14 + 4 unequal charges on the sphere S² with the logarithmic repulsion −ln r

18 classical particles lie on the unit sphere in ℝ³: 14 of kind A with charge q = 1 and 4 of kind B with charge q = 3. A pair at chord distance r has the energy qq′ times −ln r. Enclose the lowest total energy E₀.

Bounds are rounded outwards (lower ones down, upper ones up). Unless stated otherwise, gaps come from the printed bounds.

With t = x·y = 1 − r²/2, two unit charges have f(t) = −½ ln(2 − 2t). The zonal polynomials of S² are P₁ = t, P₂ = (3t² − 1)/2, P₃ = (5t³ − 3t)/2, P₄ = (35t⁴ − 30t² + 3)/8, … By the addition theorem, Σ_ij z_i z_j P_k(t_ij) ≥ 0 for any weights z.

First take z = q. Then any h = Σ c_k P_k ≤ f with c₁, c₂, … ≥ 0 gives E₀ ≥ [676c₀ − 50h(1)]/2, as Σq = 26 and Σq² = 50. That is the Delsarte–Yudin problem for M = 338/25 ≈ 13.52 equal particles. If their low multipoles vanished, a particle's partners would have Σ t^j = M⟨t^j⟩ − 1, with the uniform average ⟨t^j⟩, that is −1, 3.5067, −1, 1.704, −1, 0.9314, … The best h of degree m touches f at the nodes t of their Gauss or Radau rule, with weights w, and proves 25 Σ w f. The table uses the unrounded t and w.
m | t (w) | f(t) | lower bound
1 | −0.080 (12.52) | −0.3850 | −120.6
2 | −1 (3.06), 0.218 (9.46) | −0.6931, −0.2239 | −105.96
3 | −0.629 (5.96), 0.419 (6.56) | −0.5905, −0.07530 | −100.33
4 | −1 (1.23), −0.409 (5.9), 0.489 (5.39) | −0.6931, −0.5179, −0.01043 | −99.07
5 | −0.873 (2.29), −0.299 (5.21), 0.508 (5.03) | −0.6603, −0.4775, 0.008337 | −98.87

A single h touches f at the same t for all pairs, whatever their charges. Instead give pairs of the kinds a and b their own h_ab = c_ab + Σ G_k[a, b] P_k ≤ f. If the matrices G_k are positive semidefinite, each multipole term T_k = ½ Σ_ij q_i q_j G_k[a_i, a_j] P_k(t_ij) is nonnegative, and E is a constant plus Σ_pairs qq′(f − h_ab) + Σ T_k. A certificate of degree 4, checked in interval arithmetic, is
h_AA = −0.23035 + 0.6622 P₁ + 0.2846 P₂ + 0.1345 P₃ + 0.0493 P₄
h_AB = −0.23988 + 0.623 P₁ + 0.2344 P₂ + 0.0851 P₃ + 0.0204 P₄
h_BB = −0.25405 + 0.5862 P₁ + 0.1931 P₂ + 0.0545 P₃ + 0.0085 P₄
The G_k pass an exact positivity test, with determinants 5.3×10⁻⁵, 1.3×10⁻⁵, 8.8×10⁻⁵, 2.9×10⁻⁶. The constant is qq′c_ab for each pair, less ½q² Σ_k G_k[a, a] for each particle:
E₀ ≥ 91 × (−0.23035) + 168 × (−0.23988) + 54 × (−0.25405) − 7 × 1.1306 − 18 × 0.8423 = −98.05599.

Semidefinite programs give the best certificates. The middle columns are the dual optimum's nearest shell with at least 0.05 partners, as t (partners), and are uncertified.
degree | A around A | A around B | B around B | lower bound | seconds
1 | −0.002 (13) | −0.089 (14) | −0.183 (3) | −120.3 | 0.04
2 | 0.327 (10.45) | 0.201 (9.72) | 0.056 (2.68) | −105.52 | 0.06
4 | 0.657 (5.46) | 0.435 (6.06) | 0.202 (1.94) | −98.038 | 0.1
5 | 0.716 (4.24) | 0.447 (6.22) | 0.179 (1.87) | −97.472 | 0.1
7 | 0.732 (3.63) | 0.508 (5.07) | 0.237 (1.52) | −97.1259 | 0.2
12 | 0.733 (3.23) | 0.511 (5.87) | 0.247 (0.85) | −97.1084 | 0.4
20 | 0.733 (3.02) | 0.511 (6.41) | 0.247 (0.46) | −97.1080 | 0.7

The best of 800 numerical descents (point group Cs) has its nearest pairs in these ranges (up to four in a row).
pairs | t (partners) | energy of all such pairs
A around A | 0.79 to 0.65 (3.29), 0.38 (0.14), 0.28 (0.29), 0.22 to 0.1 (2.29) | −24.1653
A around B | 0.56 to 0.42 (5.75), 0.07 to −0.1 (3), −0.17 (0.5), −0.24 (1) | −48.7617
B around B | 0.23 (1), −0.46 to −0.5 (1.5), −0.78 (0.5) | −24.1423
So −97.1080 ≤ E₀ ≤ −97.0693. Relative to the correlation energy (the 36.61 saved over random positions), the gap is 4.9% with a single h of degree 5, and with matrices 63% at degree 1, 23% at 2, 2.6% at 4, 1.1% at 5, 0.15% at 7, 0.11% at 12 and 0.11% at 20.

From unrounded values, the last gap comes from f − h on AB pairs (23%), f − h on AA pairs (23%), T₇ (18%), T₈ (8%) and other terms, each no larger (28% in all). In the degree-20 certificate, the top eigenvectors of G₁, G₂, …, times the charges, weight a B 2.76, 2.3, 1.65, 0.87, 0.02, −0.84 times as much as an A, against the charge ratio 3.